Bound states of a network with seven attractive vertices and two leads

The wires are AB, AD, BE, CK, DF, EG, FH, IJ, JM of length 1; AC, EN, FN, HI, IK, IL, MN of length 2. Half-infinite leads start at C and H. A continuous ψ has the energy ∫ψ′² + Σαψ(vertex)², with α = −1 at B, D, F, J, K, M and N; α = 0 at A, C, E, G, H, I and L. Count the levels λ = −κ² below the continuum, and bound them.

Bounds on λ and κ are rounded outwards (lower ones down, upper ones up), and for the supersolution κ coth κℓ is rounded down and κ/sinh κℓ up. Percentages and factors come from the printed bounds, and are rounded up.

For given vertex values, named after the vertices, the least energy is approached with ψ linear on the wires and nearly constant on the leads:

5A²/2 + B² + 3C²/2 + D² + 5E²/2 + 3F²/2 + G² + 3H²/2 + 5I²/2 + J² + K²/2 + L²/2 + M²/2 + N²/2 − 2AB − AC − 2AD − 2BE − 2CK − 2DF − 2EG − EN − 2FH − FN − HI − 2IJ − IK − IL − 2JM − MN
= (G − E)² + (1/2)(L − I)² + (B − A − E)² + (3/2)(C − A/3 − 2K/3)² + (D − A − F)² + (1/2)(E − 2A − N)² + (3/2)(H − 2F/3 − I/3)² + (J − I − M)² − (1/6)(K + 2A + 3I)² − (1/2)(M + 2I + N)² − (A + F − I + N)² + (16/3)(I − F/4)² + (1/2)(F + N)² + N².

With three negative squares, there are exactly three negative levels.

Cutting every wire at its midpoint lowers all levels, and forcing ψ = 0 at a vertex's neighbours raises the lowest. Either way, each attractive vertex is left at the centre of a star, whose κ solves one equation.

vertex | cut star | pinned star
B, D, J | κ[2 tanh(κ/2)] = 1, κ ≤ 1.044 | unbound: Σ1/ℓ = 2 ≥ 1
F | κ[2 tanh(κ/2) + tanh(κ)] = 1, κ ≤ 0.745 | unbound: Σ1/ℓ = 5/2 ≥ 1
K, M | κ[tanh(κ/2) + tanh(κ)] = 1, κ ≤ 0.888 | unbound: Σ1/ℓ = 3/2 ≥ 1
N | κ[3 tanh(κ)] = 1, κ ≤ 0.612 | unbound: Σ1/ℓ = 3/2 ≥ 1

So λ₁ ≥ −1.09. No pinned star binds, though the network does.

For given vertex values, the least energy plus κ²∫ψ² is a quadratic form. Its matrix Q has the diagonal α + κ×(leads) + Σκ coth κℓ and the off-diagonals −κ/sinh κℓ. At κ = 0.71, (κ coth κℓ, κ/sinh κℓ) is (1.162, 0.921) for ℓ = 1; (0.798, 0.365) for ℓ = 2. Rounded down and applied to (17, 23, 10, 30, 15, 26, 12, 13, 29, 92, 21, 14, 103, 38), Q gives

A: 3.122×17 − 0.921×(23 + 30) − 0.365×10 = 0.611
B: 1.324×23 − 0.921×(17 + 15) = 0.98
C: 2.670×10 − 0.365×17 − 0.921×21 = 1.154
D: 1.324×30 − 0.921×(17 + 26) = 0.117
E: 3.122×15 − 0.921×(23 + 12) − 0.365×38 = 0.725
F: 2.122×26 − 0.921×(30 + 13) − 0.365×38 = 1.699
G: 1.162×12 − 0.921×15 = 0.129
H: 2.670×13 − 0.921×26 − 0.365×29 = 0.179
I: 3.556×29 − 0.365×(13 + 21 + 14) − 0.921×92 = 0.872
J: 1.324×92 − 0.921×(29 + 103) = 0.236
K: 0.960×21 − 0.921×10 − 0.365×29 = 0.365
L: 0.798×14 − 0.365×29 = 0.587
M: 0.960×103 − 0.921×92 − 0.365×38 = 0.278
N: 1.394×38 − 0.365×(15 + 26 + 103) = 0.412

Such a positive vector with no negative row (a supersolution) makes Q positive semidefinite, so λ₁ ≥ −0.5041. In general Q has one negative pivot for each level below −κ². Take the pivots from A to N.

At κ = 0.705 they are 3.12, 1.05, 2.61, 0.970, 2.24, 1.22, 0.774, 1.95, 3.47, 1.08, 0.572, 0.743, 0.142, 0.028, and at 0.704 the negative one is N's −0.00018, so −0.4971 ≤ λ₁ ≤ −0.4956.
At κ = 0.56 they are 2.90, 0.894, 2.28, 0.771, 1.73, 0.626, 0.495, 0.668, 2.93, 0.897, 0.120, 0.526, −0.690, 0.019, and at 0.559 the negative ones are M's −0.80 and N's −0.13, so −0.3136 ≤ λ₂ ≤ −0.3124.
At κ = 0.328 they are 2.64, 0.706, 1.81, 0.479, 0.624, −2.37, 0.791, 1.67, 2.61, 0.702, 0.024, −0.062, 21.3, 0.016, and at 0.327 the negative ones are F's −2.4, L's −0.098 and N's −0.0050, so −0.10759 ≤ λ₃ ≤ −0.10692.

Against those upper bounds, κ² of the deepest cut stars overstates the binding energies by at most a factor of 2.2, a factor of 3.5 and a factor of 11, and the supersolution, with κ set just above the numerical ground state's, overstates the first by at most 1.8%.

With R the inverse of the zero-energy form's matrix, changing one α by −1/Rᵥᵥ makes that form singular, and a level passes through zero.

vertex | α | Rᵥᵥ | the count becomes
A | 0 | 3/8 | 4 for α < −8/3
B | −1 | 47/8 | 4 for α < −55/47 ≈ −1.17
C | 0 | −5/8 | 2 for α ≥ 8/5
D | −1 | 15/8 | 4 for α < −23/15 ≈ −1.53
E | 0 | 7/2 | 4 for α < −2/7 ≈ −0.286
F | −1 | 3 | 4 for α < −4/3
G | 0 | 9/2 | 4 for α < −2/9 ≈ −0.222
H | 0 | 19/8 | 4 for α < −8/19 ≈ −0.421
I | 0 | 3/8 | 4 for α < −8/3
J | −1 | −1/8 | 2 for α ≥ 7
K | −1 | −21/8 | 2 for α ≥ −13/21 ≈ −0.619
L | 0 | 19/8 | 4 for α < −8/19 ≈ −0.421
M | −1 | −1/2 | 2 for α ≥ 1
N | −1 | 1 | 4 for α < −2